Charge transfer with three strictly correlated electrons on 5 sites of a triangular lattice

A finite lattice model has three electrons, at most two per site. Along two unit vectors at 60°, the sites are A (0,0), B (0,1), C (4,0), D (5,0), E (6,0):

  A       C D E
   B

The gate-screened pair energy 120(1/r − 1/√(r² + 9)) is rounded to w = 82, 27, 8, 6, 4, 3, 3, 2 at squared distances r² = 1, 4, 13, 16, 21, 25, 31, 36. A pair on one site has w = 250. For 0 ≤ x ≤ 1 the mean occupations are ρ = A x, B x, C 1.6 − x, D 1 − x, E 0.4. A plan is a mixture of configurations (lists of occupied sites) with these means, and V(x) is the least mean repulsion of any plan.

The pair energies are
    A   B   C   D   E
A 250  82   6   3   2
B     250   8   4   3
C         250  82  27
D             250  82
E                 250

Lower bounds. For a potential u on the sites, let c be the least of repulsion minus summed u over the 30 configurations. Averaging over a plan gives V(x) ≥ c + Σ u_i ρ_i(x), a line of slope u_A + u_B − u_C − u_D. Each u below is optimal at the stated x, and a configuration that attains c is in brackets.
1. At x = 0, u = (0, 3, 323, 210, 100) has c = 91 − 533 = −442 (ACD) and Σuρ = 766.8 − 530x, so V ≥ 324.8 − 530x.
2. At x = 1, u = (58, 61, 9, 2, 0) has c = 96 − 128 = −32 (ABC) and Σuρ = 16.4 + 108x, so V ≥ −15.6 + 108x.
3. Lines 1 and 2 cross at x ≈ 0.53, where u = (58, 61, 227, 56, 0) has c = 96 − 346 = −250 (ABC) and Σuρ = 419.2 − 164x, so V ≥ 169.2 − 164x.
4. Lines 1 and 3 cross at x ≈ 0.43, where u = (0, 3, 269, 98, 42) has c = 262 − 538 = −276 (ACC) and Σuρ = 545.2 − 364x, so V ≥ 269.2 − 364x.
5. Lines 2 and 3 cross at x ≈ 0.68, where u = (58, 61, 63, 56, 0) has c = 96 − 182 = −86 (ABC) and Σuρ = 156.8, so V ≥ 70.8.
6. Lines 1 and 4 cross at x ≈ 0.33, where u = (0, 3, 269, 156, 100) has c = 91 − 425 = −334 (ACD) and Σuρ = 626.4 − 422x, so V ≥ 292.4 − 422x.

Upper bounds. At both ends, and wherever the highest line changes, a plan attains it:
x = 0: 0.6 CCD + 0.4 CDE costs 0.6·414 + 0.4·191 = 324.8.
Lines 1 and 6, x = 32.4/108 = 0.3: 0.3 ACD + 0.3 BCD + 0.3 CCE + 0.1 CDE costs 0.3·91 + 0.3·94 + 0.3·304 + 0.1·191 = 165.8.
Lines 6 and 4, x = 23.2/58 = 0.4: 0.4 BCD + 0.2 ACD + 0.2 ACE + 0.2 CCE costs 0.4·94 + 0.2·91 + 0.2·35 + 0.2·304 = 123.6.
Lines 4 and 3, x = 100/200 = 0.5: 0.5 BCD + 0.4 ACE + 0.1 ACC costs 0.5·94 + 0.4·35 + 0.1·262 = 87.2.
Lines 3 and 5, x = 98.4/164 = 0.6: 0.4 ACE + 0.4 BCD + 0.2 ABC costs 0.4·35 + 0.4·94 + 0.2·96 = 70.8.
Lines 5 and 2, x = 86.4/108 = 0.8: 0.4 ABC + 0.2 ABD + 0.2 ACE + 0.2 BCE costs 0.4·96 + 0.2·89 + 0.2·35 + 0.2·38 = 70.8.
x = 1: 0.6 ABC + 0.4 ABE costs 0.6·96 + 0.4·87 = 92.4.
Mixing neighbouring plans attains it in between, so V is exact throughout. Its greatest sag below its end-to-end chord is 121.4, and relative to that the largest gap was 33% with 2 lines, 12% with 3, 11% with 4 and 3.1% with 5.

At a kink two potentials are optimal, so their difference stops a combination of counts n from fluctuating:
x | slope | in every optimal plan
0.3 | −530 → −422 | n(CD) = 2
0.4 | −422 → −364 | n(DE) = 1
0.5 | −364 → −164 | n(AB) = 1
0.6 | −164 → 0 | n(C) = 1
0.8 | 0 → 108 | n(CD) = 1
For any bias b between −364 and −164, V(x) − bx is least at x = 0.5.